How much charge puts FBe¹²⁺'s 3dδ level at −7.03125?

An electron in ℝ³ has H = −½Δ − λ(9/r_A + 4/r_B) in atomic units, with A and B fixed 0.8 apart. 3dδ is the lowest level with axial angular momentum 2. We enclose the coupling λ at which its energy is −7.03125.

Bounds are rounded outwards (lower ones down, upper ones up), and the denominator ⟨P·WP⟩ is rounded down. Gaps come from the printed bounds.

Put ξ = (r_A+r_B)/0.8, η = (r_B−r_A)/0.8 and ψ = (x+iy)²e^(−1.5ξ)P(ξ,η), with AB along z. Times 2r_Ar_B, the equation becomes LP = λWP, with W = 10.4ξ + 4η ≥ 6.4 and
LP = −(ξ²−1)(P_ξξ − 3P_ξ) − 6ξ(P_ξ − 1.5P) − (1−η²)(P_ηη − 2.25P) + 6ηP_η.
L is symmetric for the weight [(ξ²−1)(1−η²)]²e^(−3ξ), under which ξ and η are independent, with ⟨ξ⟩ = 47/21, ⟨ξ²⟩ = 115/21, ⟨ξ³⟩ = 925/63, ⟨ξ⁴⟩ = 8153/189, ⟨η²⟩ = 1/7, ⟨η⁴⟩ = 1/21, ⟨η⁶⟩ = 5/231 and ⟨η⁸⟩ = 5/429.

λ is the lowest eigenvalue of this problem, and Temple's bound needs a floor ρ under the second. The values of 1/λ are the eigenvalues of the attraction relative to −½Δ + 7.03125. For one charge Z they are (4/15)Z times 1/3 (once), 1/4, 1/5, …, from hydrogen's levels at m = 2. By Weyl's inequality, the sum's second is at most A's second plus B's first. So 1/λ₂ ≤ (12/5)(1/4) + (16/15)(1/3), and ρ = 45/43 will do. Adding the two top ones already gives λ ≥ 45/52.

L acts as
L(1) = 2.25 + 9ξ − 2.25η²,
L(η) = 8.25η + 9ξη − 2.25η³,
L(η²) = −2 + 16.25η² + 9ξη² − 2.25η⁴,
L(ξ) = −3 − 3.75ξ + 12ξ² − 2.25ξη²,
so P = 10 + ξ + 7η + 3η² has LP = 13.5 + 86.25ξ + 57.75η + 12ξ² + 63ξη + 26.25η² + 24.75ξη² − 15.75η³ − 6.75η⁴ and WP = 104ξ + 40η + 10.4ξ² + 76.8ξη + 28η² + 31.2ξη² + 12η³.
Then ⟨P·LP⟩/⟨P·WP⟩ ≈ 3863.084/4146.505, the mean, is between 0.93164 and 0.93165, so λ ≤ 0.93165. The residual f = LP − 0.93WP is
13.5 − 10.47ξ + 20.55η + 2.328ξ² − 8.424ξη + 0.21η² − 4.266ξη² − 26.91η³ − 6.75η⁴.
Averaged over η, f² is about 198.19 − 319.75ξ + 194.89ξ² − 51.586ξ³ + 5.4196ξ⁴, and its exact coefficients give ⟨f²⟩ ≤ 26.2. The variance is at most ⟨f²/W⟩/⟨P·WP⟩, and W ≥ 6.4 puts that under 26.2/(6.4×4146.505) ≤ 0.000988. Temple's bound, mean − variance/(ρ − mean), is λ ≥ 0.93164 − 0.000988/(45/43 − 0.93165) ≥ 0.9230.

Goerisch's device recovers what W ≥ 6.4 wastes: for any polynomial w, ⟨f²/W⟩ ≤ 2⟨fw⟩ − ⟨Ww²⟩ + ⟨(f−Ww)²⟩/6.4. From 4.10 at w = 0, the best w of degrees (0,1) in ξ and η gives 2.37 (λ ≥ 0.92666), (1,2) gives 1.56 (λ ≥ 0.92836), (1,4) gives 1.17 (λ ≥ 0.92918), (2,6) gives 0.947 (λ ≥ 0.92965) and (4,8) gives 0.902 (λ ≥ 0.92974).

At w = 0, dropping any term but the 10 from 10 + ξ + 7η + 3η² leaves [0.796, 0.947] without 7η, [0.900, 0.933] without 3η² and [0.916, 0.933] without ξ.

Lehmann's method maximizes Temple's bound over all P of given degrees in ξ and η, still with ρ = 45/43. The small w has the same degrees as P, and the large w, which the gap refers to, one more in ξ and two more in η. Each row raises whichever degree turns out to help more.
degrees | λ ≥ (small w) | λ ≥ (large w) | λ ≤ | gap/λ | time
(0,0) | 0.780 | 0.893 | 0.949 | 6.0% | 1 ms
(0,1) | 0.896 | 0.920 | 0.934 | 1.5% | 2 ms
(0,2) | 0.9185 | 0.9270 | 0.9321 | 0.55% | 3 ms
(1,2) | 0.92864 | 0.93015 | 0.93107 | 0.099% | 7 ms
(1,3) | 0.93022 | 0.93067 | 0.93099 | 0.034% | 10 ms
(2,3) | 0.930789 | 0.930895 | 0.930960 | 0.0070% | 30 ms
(3,3) | 0.930856 | 0.930923 | 0.930957 | 0.0037% | 50 ms
(3,4) | 0.9309403 | 0.9309486 | 0.9309550 | 0.00069% | 70 ms
(4,4) | 0.9309502 | 0.9309529 | 0.9309547 | 0.00019% | 0.1 s

By scaling, charges 9 and 4 at the distance 0.8λ have the energy (−7.03125)/λ². By the virial theorem, distance times energy falls as they part, so FBe¹²⁺ at 0.8 has 3dδ below (−7.03125)/0.930955 ≤ −7.552.